Building the Kantorovich potential of three electrons on 10 sites of a square lattice

A finite lattice model has three electrons, at most one per site. The sites are A (2,0), B (1,1), C (2,1), D (3,1), E (2,2), F (3,2), G (0,3), H (1,3), J (2,3), K (3,3):

      A
    B C D
      E F
  G H J K

The Coulomb pair energy 36/r is rounded to w = 36, 25, 18, 16, 13, 12, 11, 10 at squared distances r² = 1, 2, 4, 5, 8, 9, 10, 13. The mean occupations are ρ = A 0.1, B 0.1, C 0.2, D 0.2, E 0.3, F 0.4, G 0.2, H 0.3, J 0.5, K 0.7. A plan is a mixture of configurations (lists of occupied sites) with these means, and V is the least mean repulsion of any plan. No quantum state with these occupations has less.

The pair energies are
   B  C  D  E  F  G  H  J  K
A 25 36 25 18 16 10 11 12 11
B    36 18 25 16 16 18 16 13
C       36 36 25 13 16 18 16
D          25 36 10 13 16 18
E             36 16 25 36 25
F                11 16 25 36
G                   36 18 12
H                      36 18
J                         36

Given any potential u on the sites, call a configuration's repulsion minus its sum of u its net energy. If c is the lowest of the 120 net energies, averaging gives V ≥ c + Σ u_i ρ_i. Start from the potential of ρ less the one unit of charge nearest the site (its own first), rounded: u = A 24, B 30, C 35, D 33, E 52, F 49, G 25, H 35, J 52, K 46. The lowest is BFJ, with c = 57 − 30 − 49 − 52 = −74, so V ≥ −74 + 127.9 = 53.9.

If every lowest configuration has at most k electrons in a set S, but ρ(S) > k, raising u on S by δ gains δ(ρ(S) − k), until a fuller configuration ties. Each step scans many sets for an S with a large gain. It lists the configurations that are lowest, then one that ties with them soonest and its present net energy. A site written twice counts double, and is raised by 2δ.
1. S = CDEHJK has ρ = 2.2 but gets 1 from BFJ. CHK has 3 there, at 50 − 35 − 35 − 46 = −66, so δ = 8/2 = 4. Now u = (24, 30, 39, 37, 56, 49, 25, 39, 56, 50), c = −78, V ≥ 58.7.
2. S = FK has ρ = 1.1 but gets 1 from BFJ, CHK, EGK. FHK has 2 there, at 70 − 49 − 39 − 50 = −68, so δ = 10. Now u = (24, 30, 39, 37, 56, 59, 25, 39, 56, 60), c = −88, V ≥ 59.7.
3. S = ACDEFJK has ρ = 2.4 but gets 2 from BFJ, CHK, EGK, FHK. AEK has 3 there, at 54 − 24 − 56 − 60 = −86, so δ = 2. Now u = (26, 30, 41, 39, 58, 61, 25, 39, 58, 62), c = −92, V ≥ 60.5.
4. S = DJK has ρ = 1.4 but gets 1 from AEK, AFJ, BFJ, CFJ, CHK, EGK, FHK. CJK has 2 there, at 70 − 41 − 58 − 62 = −91, so δ = 1. Now u = (26, 30, 41, 40, 58, 61, 25, 39, 59, 63), c = −93, V ≥ 60.9.
5. S = EHJ has ρ = 1.1 but gets 1 from AEK, AFJ, BFJ, CFJ, CHK, CJK, DEK, DHK, EGK, FHK. EHK has 2 there, at 68 − 58 − 39 − 63 = −92, so δ = 1. Now u = (26, 30, 41, 40, 59, 61, 25, 40, 60, 63), c = −94, V ≥ 61.
6. S = DEFGHJJK has ρ = 3.1 but gets at most 3 from AEK, AFJ, BFJ, CFJ, CHK, CJK, DEK, DHK, EGK, EHK, FHK. DJK has 4 there, at 70 − 40 − 60 − 63 = −93, so δ = 1. Now u = (26, 30, 41, 41, 60, 62, 26, 41, 62, 64), c = −97, V ≥ 61.1.

The lowest configurations can now be mixed into ρ, and such a plan attains the bound:
probability | configuration | repulsion | sum of u
0.2 | EGK | 16 + 25 + 12 = 53 | 150
0.1 | AFJ | 16 + 12 + 25 = 53 | 150
0.1 | BFJ | 16 + 16 + 25 = 57 | 154
0.1 | CFJ | 25 + 18 + 25 = 68 | 165
0.1 | CJK | 18 + 16 + 36 = 70 | 167
0.1 | DHK | 13 + 18 + 18 = 49 | 146
0.1 | DJK | 16 + 18 + 36 = 70 | 167
0.1 | EHK | 25 + 25 + 18 = 68 | 165
0.1 | FHK | 16 + 36 + 18 = 70 | 167
Hence V = 0.2·53 + 0.1·53 + 0.1·57 + 0.1·68 + 0.1·70 + 0.1·49 + 0.1·70 + 0.1·68 + 0.1·70 = 61.1, which is 32.77 below the mean field, Σ_{i<j} w_ij ρ_i ρ_j = 93.87. Relative to that 32.77, the gap was 22% initially, 7.3% after step 1, 1.8% after step 3 and 0.31% after step 5.

Since c doesn't depend on ρ, the same u is a tangent bound for every other density:
charge moved | tangent bound | exact | an optimal plan
0.1 from E to H | 61.1 − 0.1·19 = 59.2 | 59.3 | 0.2 CJK + 0.2 DHK + 0.1 AFJ + 0.1 BFJ + 0.1 EGK + 0.1 EHK + 0.1 FGJ + 0.1 FHK
0.2 from H to C | 61.1 + 0.2·0 = 61.1 | 61.6 | 0.2 CJK + 0.2 DEK + 0.1 AFJ + 0.1 BFJ + 0.1 CFJ + 0.1 CHK + 0.1 EGK + 0.1 FGK
0.2 from H to E | 61.1 + 0.2·19 = 64.9 | 65.5 | 0.2 DEK + 0.2 EGK + 0.1 AFJ + 0.1 BFJ + 0.1 CFJ + 0.1 CJK + 0.1 EHK + 0.1 FJK
0.3 from H to A | 61.1 − 0.3·15 = 56.6 | 57.8 | 0.2 AEK + 0.2 AFJ + 0.2 CJK + 0.1 BFJ + 0.1 DEK + 0.1 DGK + 0.1 FGK